Ground-state bootstrap of a loop of three Josephson junctions

Superconducting islands 1 and 2 and the ground, 0, are joined by the junctions 1–0, 1–2 (two pairs at a time, flux phase π) and 2–0. A junction of the default area, 1, has capacitance C and Josephson energy 10, in units of e²/2C. A further capacitance 0.5C joins each of 1–0 and 2–0. H = 4nᵀc⁻¹n + V, where c is the capacitance matrix in units of C, nⱼ = −i ∂/∂φⱼ counts Cooper pairs, with no cut-off, and
  V = −10 cos φ₁ − 10 cos φ₂ + 10 cos(2φ₁ − 2φ₂).
Bound the ground energy E₀ on both sides.

Bounds, including derived ones, are rounded outwards (lower ones down, upper ones up). Gaps and growth factors come from the printed numbers, and keep two significant digits.

Here c = [2.5, −1; −1, 2.5], so the charging energy is (40n₁² + 32n₁n₂ + 40n₂²)/21. The ground state is invariant under (φ₁, φ₂) → (−φ₁, −φ₂) and (φ₁, φ₂) → (φ₂, φ₁). For an angle θ, write i[H, θ] = 2κm with [θ, m] = i, and V′ = i[m, V]. The stationarity of m sin tθ is the recursion 2κt⟨m cos tθ m⟩ = ⟨V′ sin tθ⟩ − ½κt³⟨cos tθ⟩. For instance, at t = 1:
  θ = 2φ₁ − 2φ₂: κ = 64/7, m = 0.25n₁ − 0.25n₂, V′ = 2.5 sin φ₁ − 2.5 sin φ₂ − 10 sin(2φ₁ − 2φ₂)
    ⟨m cos θ m⟩ = (−140 + 35⟨cos(2φ₁ − φ₂)⟩ + 35⟨cos(φ₁ − 2φ₂)⟩ − 128⟨cos(2φ₁ − 2φ₂)⟩ − 35⟨cos(3φ₁ − 2φ₂)⟩ − 35⟨cos(2φ₁ − 3φ₂)⟩ + 140⟨cos(4φ₁ − 4φ₂)⟩)/512
  θ = φ₁: κ = 40/21, m = n₁ + 0.4n₂, V′ = 10 sin φ₁ + 4 sin φ₂ − 12 sin(2φ₁ − 2φ₂)
    ⟨m cos θ m⟩ = (105 − 20⟨cos φ₁⟩ − 105⟨cos 2φ₁⟩ − 42⟨cos(φ₁ + φ₂)⟩ + 42⟨cos(φ₁ − φ₂)⟩ − 126⟨cos(φ₁ − 2φ₂)⟩ + 126⟨cos(3φ₁ − 2φ₂)⟩)/80

For a real periodic F, H is the local energy ε = (H exp F)/exp F plus a positive form in the operators ∂ⱼ − ∂ⱼF. Take
  F = 0.8 cos φ₁ + 0.8 cos φ₂ − 0.6 cos(2φ₁ − 2φ₂)
  ∂₁F = −0.8 sin φ₁ + 1.2 sin(2φ₁ − 2φ₂)
  ∂₂F = −0.8 sin φ₂ − 1.2 sin(2φ₁ − 2φ₂)
  ε = (−1504 − 4450 cos φ₁ − 4450 cos φ₂ + 320 cos 2φ₁ + 256 cos(φ₁ + φ₂) − 256 cos(φ₁ − φ₂) + 320 cos 2φ₂ + 576 cos(2φ₁ − φ₂) + 576 cos(φ₁ − 2φ₂) + 2370 cos(2φ₁ − 2φ₂) − 576 cos(3φ₁ − 2φ₂) − 576 cos(2φ₁ − 3φ₂) + 864 cos(4φ₁ − 4φ₂))/525
A sum of squares proves ε ≥ −18, so E₀ ≥ −18. With more harmonics,
  F = 1.1 cos φ₁ + 0.99 cos φ₂ − 0.16 cos(2φ₁ − φ₂) − 0.64 cos(2φ₁ − 2φ₂) + 0.01 cos(2φ₁ − 3φ₂) − 0.04 cos(4φ₁ − 4φ₂)
  ε = (−213738 − 415000 cos φ₁ − 459024 cos φ₂ + 63668 cos 2φ₁ + 43560 cos(φ₁ + φ₂) − 15400 cos(φ₁ − φ₂) + 49613 cos 2φ₂ + 22112 cos(2φ₁ − φ₂) + 84480 cos(φ₁ − 2φ₂) − 28160 cos(3φ₁ − φ₂) + 187878 cos(2φ₁ − 2φ₂) − 880 cos(φ₁ − 3φ₂) − 84480 cos(3φ₁ − 2φ₂) − 72440 cos(2φ₁ − 3φ₂) + 4352 cos(4φ₁ − 2φ₂) + 880 cos(3φ₁ − 3φ₂) + 2178 cos(2φ₁ − 4φ₂) + 46368 cos(4φ₁ − 3φ₂) + 10560 cos(3φ₁ − 4φ₂) + 20896 cos(4φ₁ − 4φ₂) − 10560 cos(5φ₁ − 4φ₂) − 13344 cos(4φ₁ − 5φ₂) + 41 cos(4φ₁ − 6φ₂) + 4608 cos(6φ₁ − 5φ₂) + 24576 cos(6φ₁ − 6φ₂) − 480 cos(6φ₁ − 7φ₂) + 1536 cos(8φ₁ − 8φ₂))/52500
Now ε ≥ −17.1, so E₀ ≥ −17.1.

At level L, an operator O combines products of up to L of V's exponentials, and of up to L − 1 with one nⱼ. Every state has ⟨O†O⟩ ≥ 0, and the ground state is stationary and has ⟨O†[H, O]⟩ ≥ 0 too. The least and greatest ⟨H⟩ that they allow bound E₀, by exactly checked semidefinite duals. The gap is from the lower bound to the best trial energy, relative to the zero-point energy, E₀ − min V ≈ 9.13.

L | operators | lower, from ⟨O†O⟩ alone | lower | upper | gap | seconds
1 | 9 | −20.94 | −20.71 | none | 0.56 | 0.1
2 | 39 | −15.675 | −15.602 | −13.70 | 0.0017 | 0.3
3 | 103 | −15.597 | −15.58700 | −15.27 | 3.0×10⁻⁵ | 3
4 | 197 | −15.5882 | −15.5867280 | −15.35 | 3.0×10⁻⁷ | 36

Trial states give E₀ ≤ −13.60 (a product state) and E₀ ≤ −15.5867253 (all |nⱼ| ≤ 15). With constraints left out at level 2:

restriction | lower | distance from the best trial energy grows by
no exponential multiplies an nⱼ | −15.74 | ×10
only multiples of one term's angle | −15.69 | ×6.8
⟨O†[H, O]⟩ ≥ 0 only at level 1, stationarity kept | −15.667 | ×5.3
no new operator uses 2φ₁ − 2φ₂ | −15.92 | ×22
no new operator uses φ₁ or φ₂ | −20.08 | ×290

The constraints bound other means too. The last two columns are uncertified.

mean of | certified at level 2, with ⟨H⟩ ≤ the trial energy | an optimum of ⟨O†O⟩ ≥ 0 at level 1 | product state
cos φ₁ | [0.6870, 0.6958] | 0.88 | 0.73
cos(2φ₁ − 2φ₂) | [−0.578, −0.531] | −0.70 | −0.32
n₁² | [1.21, 1.35] | 1.26 | 1.12
n₁n₂ | [−0.79, −0.64] | −0.69 | 0 within 10⁻⁴

O = −sin φ₁ + sin φ₂ − 0.4 sin(2φ₁ − 2φ₂) has zero mean, ⟨O[H, O]⟩ ≤ 1.163 and ⟨O²⟩ ≥ 1.439, so E₁ − E₀ ≤ 0.809 (diagonalization gives 0.395). The harmonic approximation min V + ½Σω, with min V ≈ −24.720 and ω ≈ 6.38, 13.80, gives −14.63, which is provably too high.